A sum of squares for a compass model in a field on an infinite comb

Each site has a spin ½ with Pauli matrices X, Y, Z, and a string is a product of these. H is the sum of h over all shifts of the site numbers by multiples of 2. Enclose the ground-state energy per cell, e₀, for
  (a) h = 2X₁X₂ + 2Z₁Z₃ − Z₁ − Z₂
  (b) h = −X₁X₂ − Z₁Z₃ − 2Z₁ − 2Z₂
  (c) h = Z₁Z₂ − 3X₁X₃ − 2X₁ − 2X₂

Bounds are rounded outwards (lower ones down, upper ones up). Unless stated otherwise, percentages come from the rounded numbers as printed.

(a) Giving each term its own lowest eigenvalue, e₀ ≥ −6. The aim is to write the energy as a constant plus squares A†A, whose means cannot be negative. H is unchanged by shifts. Average the ground state over them, and write ≃ between operators that then have equal means. In A†A, two strings with real coefficients leave a cross term only if they commute, and a relative factor i reverses that. Take
  A₁ = 2 + 5X₃X₄ + 4iX₃Y₄ − iY₁X₂Z₃
    A₁†A₁ = 46 + 20X₃X₄ − 40Z₄ − 10Y₁X₂Y₃X₄ ≃ 46 + 20X₁X₂ − 40Z₂ − 10Y₁X₂Y₃X₄
  A₂ = 4 + 4Z₁Z₃ + X₃X₄ − Z₃ + 2iY₁X₂Z₃
    A₂†A₂ = 38 + 32Z₁Z₃ + 8X₃X₄ − 8Z₃ − 8Z₁ + 16X₁X₂ + 4Y₁X₂Y₃X₄ ≃ 38 + 32Z₁Z₃ + 24X₁X₂ − 16Z₁ + 4Y₁X₂Y₃X₄
Let W = 2A₁†A₁ + 5A₂†A₂, and compare it with the energy term by term:
operator | coefficient in W | in 80h
X₁X₂ | 2·20 + 5·24 = 160 | 160
Z₁Z₃ | 5·32 = 160 | 160
Z₁ | 5·(−16) = −80 | −80
Z₂ | 2·(−40) = −80 | −80
Y₁X₂Y₃X₄ | 2·(−10) + 5·4 = 0 | 0
1 | 2·46 + 5·38 = 282 | 0
So 80h ≃ W − 282. As ⟨W⟩ ≥ 0, e₀ ≥ −3.525.

For an upper bound, take these blocks side by side (unnormalized, with Z = 1 on ↑), repeated every four sites:
  |↑↓⟩ − 4|↓↑⟩ on sites 1 and 2, with ⟨Z₁⟩ = −15/17, ⟨Z₂⟩ = 15/17, ⟨X₁X₂⟩ = −8/17
  6|↑↑⟩ − |↓↓⟩ on sites 3 and 4, with ⟨Z₃⟩ = ⟨Z₄⟩ = 35/37, ⟨X₃X₄⟩ = −12/37
A term's mean is the product of its parts' means in the blocks. The terms of h and of its shift by 2 give e₀ ≤ [2·(−8/17) + 2·(−15/17)·(35/37) + 15/17 − 15/17 + 2·(−12/37) + 2·(35/37)·(−15/17) − 35/37 − 35/37]/2 = −2145/629 ≤ −3.4101.

Hence −3.525 ≤ e₀ ≤ −3.4101, a gap of 3.4% of the trial energy's depth below the spectrum's mean (at 0). A ring of 12 sites gives −3.419 (uncertified). Of the unrounded lower bound's slack in that ring, in shares rounded to add up, the squares in turn hold 24%, 76%.

(b) Term by term, e₀ ≥ −6. Average as before. Take
  A₁ = 5 − X₁X₂ − Z₁Z₃ − 2Z₁ − 2Z₂
    A₁² = 35 − 10X₁X₂ − 10Z₁Z₃ − 20Z₁ − 20Z₂ + 4Z₃ + 4Z₁Z₂Z₃ + 8Z₁Z₂ ≃ 35 − 10X₁X₂ − 10Z₁Z₃ − 16Z₁ − 20Z₂ + 4Z₁Z₂Z₃ + 8Z₁Z₂
Let W = A₁²:
operator | in W | in 10h
X₁X₂ | −10 | −10
Z₁Z₃ | −10 | −10
Z₁ | −16 | −20
Z₂ | −20 | −20
Z₁Z₂Z₃ | 4 | 0
Z₁Z₂ | 8 | 0
1 | 35 | 0
So 10h ≃ W − 35 − 4Z₁ − 4Z₁Z₂Z₃ − 8Z₁Z₂. As ⟨W⟩ ≥ 0 and no string's mean exceeds 1 in size, e₀ ≥ (−35 − 4 − 4 − 8)/10 = −51/10 = −5.1.

For an upper bound, start from the state with Z₁ = Z₂ = 1, repeated every two sites. With c = cos θ and s = sin θ, U = exp(iθG/2) has U†PU = cP + i·sPG if P anticommutes with G. Apply U, with all its repeats, for
  G = Y₁X₂, c₁ = 40/41, s₁ = −9/41
Only products of the fixed strings have nonzero means in the starting state, so ⟨X₁X₂⟩ = −s₁ = 9/41, ⟨Z₁Z₃⟩ = c₁² = 1600/1681, ⟨Z₁⟩ = ⟨Z₂⟩ = c₁ = 40/41. This gives ⟨h⟩ = −9/41 − 1600/1681 − 2·(40/41) − 2·(40/41) = −8529/1681 ≤ −5.0737.

Hence −5.1 ≤ e₀ ≤ −5.0737, a gap of 0.52% of the trial energy's depth below the spectrum's mean (at 0). A ring of 12 sites gives −5.083.

(c) Term by term, e₀ ≥ −8. Average as before. Take
  A₁ = 8 − 3X₁X₃ + Z₃Z₄ − 3X₃ − 2X₄
    A₁² = 87 − 48X₁X₃ + 16Z₃Z₄ − 48X₃ − 32X₄ + 18X₁ + 12X₁X₃X₄ + 12X₃X₄ ≃ 87 − 48X₁X₃ + 16Z₁Z₂ − 30X₁ − 32X₂ + 12X₁X₃X₄ + 12X₁X₂
Let W = A₁²:
operator | in W | in 16h
Z₁Z₂ | 16 | 16
X₁X₃ | −48 | −48
X₁ | −30 | −32
X₂ | −32 | −32
X₁X₃X₄ | 12 | 0
X₁X₂ | 12 | 0
1 | 87 | 0
So 16h ≃ W − 87 − 2X₁ − 12X₁X₃X₄ − 12X₁X₂. Thus e₀ ≥ (−87 − 2 − 12 − 12)/16 = −113/16 = −7.0625.

For an upper bound, take the state, repeated every two sites:
  6|↑↑⟩ + 7|↑↓⟩ + 7|↓↑⟩ + 6|↓↓⟩ on sites 1 and 2, with ⟨X₁⟩ = ⟨X₂⟩ = 84/85, ⟨Z₁Z₂⟩ = −13/85
This gives ⟨h⟩ = −13/85 − 3·(84/85)·(84/85) − 2·(84/85) − 2·(84/85) ≤ −7.0357.

Hence −7.0625 ≤ e₀ ≤ −7.0357, a gap of 0.38% of the trial energy's depth below the spectrum's mean (at 0). A ring of 12 sites gives −7.050.